Sums of squares for the gap of a qutrit chain with a matrix-product ground state

On an infinite chain with the states |0⟩, |1⟩, |2⟩, Ω has amplitudes ⋯A(s₁)A(s₂)⋯, where
A(0) = [[1,0], [−1,−1]]
A(1) = [[1,−1], [1,2]]
A(2) = [[0,0], [0,2]]
In H = Σhᵢ, each h projects 2 adjacent sites on the kernel of their density matrix in Ω. Bound the bulk gap Δ.

All bounds are rounded outwards (lower ones down, upper ones up). The percentage width comes from the printed bounds, as does the percentage after “at least”, which is rounded down.

The entries of A(s₁)A(s₂) give the 2-site states that occur in Ω:
(1,1): |00⟩ + |01⟩ + 2|10⟩
(1,2): −|01⟩ + |10⟩ − 3|11⟩ − 2|12⟩
(2,1): −2|01⟩ − |10⟩ + 3|11⟩ − 2|20⟩ + 2|21⟩
(2,2): |00⟩ − |01⟩ − 2|02⟩ − 2|10⟩ + 3|11⟩ + 4|12⟩ − 2|20⟩ + 4|21⟩ + 4|22⟩
They span 4 of 9 dimensions. Products of length 2 span all 2×2 matrices and 3 sites have exactly 4 zero-energy states. So on any longer stretch those differ only by their end indices, and Ω is the infinite chain's only one. The range of h is the orthogonal complement, spanned by these vectors:
|02⟩ + |20⟩ + |21⟩
|02⟩ − |20⟩ − |21⟩ + |22⟩
2|00⟩ − 2|01⟩ + |02⟩ + |12⟩ + |20⟩ − |21⟩
2|00⟩ + 2|01⟩ − 2|10⟩ − 2|12⟩ + |21⟩
|02⟩ − 2|11⟩ + 3|12⟩ − 2|20⟩ + |21⟩ − 3|22⟩

The transfer map E(X) = ΣA(s)XA(s)ᵀ is [[2,−1,−1,1], [0,1,−1,−2], [0,−1,1,−2], [2,3,3,9]] on X₁₁,X₁₂,X₂₁,X₂₂. From (x − 2)(x − 8)(x² − 3x + 4) = 0 its top eigenvalue is λ = 8, with left eigenvector L = [[1,1], [1,3]] and right R = [[1,−1], [−1,4]]. The next in modulus is 2, so the correlation length is 0.721.

One site has density matrix [[5,−7,−10], [−7,15,16], [−10,16,24]]/44. A single mode Σₓe^(ikx)(Oₓ − ⟨O⟩)Ω is orthogonal to Ω, so Δ is at most its energy f/S, where f and S are the Fourier sums over all x of ⟨O₀†HOₓ⟩ and of the connected Cₓ = ⟨O₀†Oₓ⟩. Cₓ and S come from unrounded values:
O | ⟨O⟩ | C₀, C₁, C₂ | f | k | S | Δ ≤
|0⟩⟨0| | 5/44 | 195/1936, 21/7744, 3/61952 | 0.170 + 0.00536 cos k | 0 | 0.106 | 1.66
|0⟩⟨1| | −7/44 | 611/1936, 1/3872, −29/15488 | 0.494 − 0.0385 cos k | 0 | 0.311 | 1.47
|0⟩⟨2| | −5/22 | 239/484, −1/1936, 9/3872 | 0.809 − 0.0827 cos k | 0 | 0.499 | 1.46
|1⟩⟨0| | −7/44 | 171/1936, 1/3872, −29/15488 | 0.04876 − 0.007210 cos k | π/3 | 81/880 | 0.491
|1⟩⟨1| | 15/44 | 435/1936, −207/7744, 0.00683 | 0.1766 − 0.01163 cos k | π | 105/368 | 0.660
|1⟩⟨2| | 4/11 | 50/121, 129/1936, 49/3872 | 0.193 − (68/12881) cos k | 0 | 0.578 | 0.325
|2⟩⟨0| | −5/22 | 15/242, −1/1936, 9/3872 | 0.0658 − 0.00616 cos k | 0 | 268/3993 | 0.889
|2⟩⟨1| | 4/11 | 101/484, 129/1936, 49/3872 | 0.234 + 0.0949 cos k | 0 | 0.374 | 0.880
|2⟩⟨2| | 6/11 | 30/121, −3/121, 9/968 | 0.236 − 0.0352 cos k | 0 | 306/1331 | 0.874
Optimizing a plane wave of one tensor B that replaces the A's on 1, 2, 3, 4, 5 sites (8, 24, 72, 216, 648 parameters, 3 s) gives Δ ≤ 0.1211, 0.1184, 0.11811, 0.11807, 0.11806 at k = 0.

Lower bounds. Let εₘ be the least nonzero level of m consecutive terms with open ends. Terms more than 1 apart commute, so their products are ≥ 0, and ‖h‖ ≤ 1. Squaring the block and adding its translates, as Knabe did, then gives Δ ≥ (mεₘ − 1)/(m − 1), which no length below makes positive. More flexibly, a semidefinite program makes Σᵢⱼhᵢhⱼ/(m − |i − j|) − γΣhᵢ/m + Y⊗1 − 1⊗Y ≥ 0 on the block, where Y acts on the excited states of m − 1 terms, within each class of strings that they connect. Over all translates Y cancels and only distant products are missing, so H² ≥ γH and Δ ≥ γ.
m | largest matrix | εₘ ≥ | unknowns in Y | γ | seconds
2 | 27 | 0.1404 | 15 | fails (≈ −0.089) | 0.02
3 | 81 | 0.1162 | 276 | 0.1129 | 0.2
4 | 243 | 0.1308 | 3003 | 0.11732 | 13

What mattered at m = 3. Each version of that inequality is limited by a worst block state (uncertified), whose products at distance 0, 1, … add up to about the best γ, in units of its energy. With Y = 0 it has 33, 53, 14% of its energy on successive terms, whereas Y forces equal shares.
version | products by distance | γ
Y = 0 | 1.000, −1.338, 0.059 | none
no products beyond distance 1 | 1.000, −1.031 | none
full | 1.000, −0.902, 0.015 | 0.1129

So 0.11732 ≤ Δ ≤ 0.11806, a width of 0.63% of the upper bound. The level ε₄ exceeds Δ by at least 10%. A ring of 9 sites has gap 0.118 (uncertified).